Moment hierarchy for the mixed-spin (3/2, 1) Heisenberg model on a bond-depleted triangular lattice, J = (0.5, 0.5, 1)

Spins 3/2 (A sites) and 1 (B sites) sit on an infinite triangular lattice with 4/9 of its bonds removed. Its 2D cell has three sites (A1, A2, B), and A2(−1,1) is A2 shifted by (−1,1) cells. Each cell's five bonds form three symmetry classes:
class 1, J₁ = 0.5: A1–A2, A1–A2(−1,1) (making chains)
class 2, J₂ = 0.5: A1–B(0,1), A2–B (making three-site paths)
class 3, J₃ = 1: A1–A2(−1,0) (making dimers)
H = Σ J Sᵢ·Sⱼ counts each bond once, with ħ = 1. Bound the ground-state energy per site, e.

Bounds and proved ranges are rounded outwards (lower ends down, upper ends up). Gaps and percentages come from the printed numbers.

Let c₁, c₂, c₃ be the means of ⟨S·S⟩ over each class. Then e = (1/3)c₁ + (1/3)c₂ + (1/3)c₃. Squares give a first bound. Their four-spin terms cancel by S×S = iS, and an unbonded pair is given its extreme S·S.
Let S be A1's spin, and L₁ the sum over A2, A2(−1,1), L₂ the spin of B(0,1) and L₃ the spin of A2(−1,0). For U = −4.74 S − 0.71 L₁ − 1.5 L₂ − 1.5 L₃ + iS×(0.47 L₁ + L₂ + L₃) and V = 7.1 + S·(0.47 L₁ + L₂ + L₃),
  0 ≤ U†·U + V² = 134.6635 + 16.9721 S·L₁ + 33.9 S·L₂ + 33.9 S·L₃ + 1.332475 L₁² + 5.655 L₁·L₂ + 5.655 L₁·L₃ + 6L₂² + 12L₂·L₃ + 6L₃².
On average S·L₁ = 2c₁, S·L₂ = c₂, S·L₃ = c₃, L₁² ≤ 12, L₁·L₂ ≤ 3, L₁·L₃ ≤ 4.5, L₂² = 2, L₂·L₃ ≤ 1.5 and L₃² = 3.75, so 33.9442 c₁ + 33.9 c₂ + 33.9 c₃ ≥ −245.5657.
Multiplying by 0.00982 gives e ≥ −2.41146 + R, with the remainder R = 0.000002 c₁ + 0.00044 c₂ + 0.00044 c₃ (rounded away from zero). Since c₁ ≥ −15/4, c₂ ≥ −5/2 and c₃ ≥ −15/4, R ≥ −0.00276. So e ≥ −2.4143.

Any state bounds e from above. These repeat a unit along the given cell vectors, perhaps with commuting or disjoint gates on top, so that interval arithmetic can evaluate them on the infinite lattice.
optimized unit | repeated by | e ≤
21 unentangled spins | (2,−1) (1,3) | −1.6259
twelve spins with 20 commuting gates exp(−iθSᶻSᶻ), one a bond, in local axes | (2,2) (1,−1) | −1.8471
two 6-site clusters | (2,2) (1,−1) | −1.8158
two 8-site and five 1-site clusters joined by eight 2-site gates | (2,−1) (1,3) | −1.8532

The matrix ⟨P†Q⟩ over any list of operators is positive semidefinite in every state. A ground state averaged over symmetries keeps its energy, so entries can be equated under translations and 4 point operations, and many vanish or coincide by spin symmetries and time reversal. Optimizing over the remaining entries, or moments, is a semidefinite program, whose dual certificate is verified in interval arithmetic. Lists are centred on A1 and B, with 1 included, and reach is the sum of an operator's sites' distances from the centre, in bonds. For example, with A1, A2, B(0,1) as sites 0 to 2, the matrix's real part, summed over components, includes
P \ Q | S₀ | S₁ | S₂ | iS₀×S₁ | iS₀×S₂
S₀ | 15/4 | c₁ | c₂ | −c₁ | −c₂
S₁ | c₁ | 15/4 | ⟨S₁·S₂⟩ | c₁ | 0
S₂ | c₂ | ⟨S₁·S₂⟩ | 2 | 0 | c₂
iS₀×S₁ | −c₁ | c₁ | 0 | 225/16 − c₁ − ⟨(S₀·S₁)²⟩ | (15/4)⟨S₁·S₂⟩ − Re⟨(S₀·S₁)(S₀·S₂)⟩
iS₀×S₂ | −c₂ | 0 | c₂ | (15/4)⟨S₁·S₂⟩ − Re⟨(S₀·S₁)(S₀·S₂)⟩ | 15/2 − c₂ − ⟨(S₀·S₂)²⟩

rung | operators added (how many at each centre) | moments | e ≥ | relative gap to −1.8532 | uncertified c₁, c₂, c₃ | seconds
1 | Sᵢ to reach 1 (5+3) | 8 | −3.4129 | 84% | −3.75, −2.74, −3.75 | <0.1
2 | Sᵢ to reach 4 (49+39) | 95 | −2.8489 | 54% | −3.13, −1.81, −3.61 | <0.1
3 | Sᵢ·Sⱼ on bonds to reach 6 (38+28) | 200 | −2.8489 | 54% | −3.13, −1.81, −3.61 | <0.1
4 | Sᵢ×Sⱼ on bonds to reach 6 (38+28) | 394 | −2.0727 | 12% | −1.97, −1.37, −2.88 | 0.3
5 | rank-2 SᵢSⱼ on bonds to reach 6 (38+28) | 394 | −2.0727 | 12% | −1.97, −1.37, −2.88 | 0.4
6 | products of spins two steps apart to reach 3 (72+33) | 1099 | −2.0460 | 10% | −1.91, −1.37, −2.85 | 1
7 | three-spin products to reach 2 (24+4) | 1383 | −2.0349 | 9.8% | −1.91, −1.33, −2.86 | 2
8 | Sᵢ to reach 6 (103+89); Sᵢ·Sⱼ on bonds to reach 7 (62+50); Sᵢ×Sⱼ on bonds to reach 8 (68+56); rank-2 SᵢSⱼ on bonds to reach 7 (62+50); products of spins two steps apart to reach 5 (210+141); three-spin products to reach 3 (64+28) | 4478 | −2.0170 | 8.8% | −1.89, −1.29, −2.87 | 45
Rank 2 is the symmetric traceless part of the tensor product, and pairs two steps apart get all three products. Three-spin products live on connected triples, as Sᵢ(Sⱼ·Sₖ) and Sᵢ·(Sⱼ×Sₖ). The levels of a two-arm star require 2c₁ ≥ −6, but rungs 1, 2 and 3 have −7.50, −6.26 and −6.26. Rung 4 has −3.94.

Starting from rung 7's −2.0349, each group of operators is either dropped or extended by one shell, and the extensions' gains were used to choose rung 8:
operators | e ≥ if dropped | next reach (how many) | moments | e ≥ if extended
Sᵢ | −2.1036 | 5 (73+65) | 1673 | −2.0326
Sᵢ·Sⱼ on bonds | −2.0526 | 7 (62+50) | 1553 | −2.0343
Sᵢ×Sⱼ on bonds | −2.1014 | 7 (62+50) | 1721 | −2.0312
rank-2 SᵢSⱼ on bonds | −2.0349 | 7 (62+50) | 1891 | −2.0349
products of spins two steps apart | −2.0529 | 4 (156+93) | 2233 | −2.0296
three-spin products | −2.0460 | 3 (64+28) | 1793 | −2.0278
Dropping Sᵢ costs most, 0.0687 or 38% of that rung's gap. Of the extensions that were run, that of three-spin products gains most, 0.0071 or 3.9% of that rung's gap.

Rung 8 raises the −2.4143 worked out above to −2.0170, with a separate certificate that isn't printed. So −2.0170 ≤ e ≤ −1.8532, which is 0.2273 to 0.3911 below the unentangled state's −1.6259. Diagonalizing 9 sites with periods (1,1) (1,−2) gives an uncertified −1.8978. Minimizing and maximizing a mean under rung 7 and e ≤ −1.8532 bounds it too.
symmetry-averaged mean | rung 8, uncertified | best trial state | proved range
c₁ | −1.892 | −1.892 | −2.682 to −0.549
c₂ | −1.293 | −0.805 | −1.927 to −0.246
c₃ | −2.865 | −2.862 | −3.485 to −1.630
S·S on A1–B (2 steps) | 0.191 | not run | −0.352 to 0.694
S·S on A1–A1(1,0) (2 steps) | 1.285 | not run | −0.199 to 2.153
S·S on A1–A2(0,−1) (3 steps) | −1.686 | not run | −2.672 to 0.970
S·S on A1–B(1,0) (3 steps) | −0.867 | not run | not run
S·S on A1–B(0,−1) (4 steps) | 1.054 | not run | not run

At other values of J₂, rung 7 and a state with commuting gates, its repeating unit and angles chosen afresh for each row, give these bounds, beside the rung's uncertified means:
J₂ | e ≥ | e ≤ | relative gap | c₁ | c₂ | c₃ | S·S on A1–B
−0.1 | −1.7887 | −1.7039 | 5.0% | −2.32 | 0.36 | −2.97 | −0.07
0.1 | −1.7895 | −1.7039 | 5.0% | −2.32 | −0.39 | −2.97 | 0.07
0.3 | −1.8815 | −1.7526 | 7.4% | −2.15 | −0.95 | −2.93 | 0.15
0.7 | −2.2289 | −1.9916 | 12% | −1.70 | −1.56 | −2.80 | 0.22
0.9 | −2.4465 | −2.2041 | 11% | −1.53 | −1.69 | −2.76 | 0.23
1.3 | −2.9166 | −2.6672 | 9.4% | −1.31 | −1.82 | −2.71 | 0.24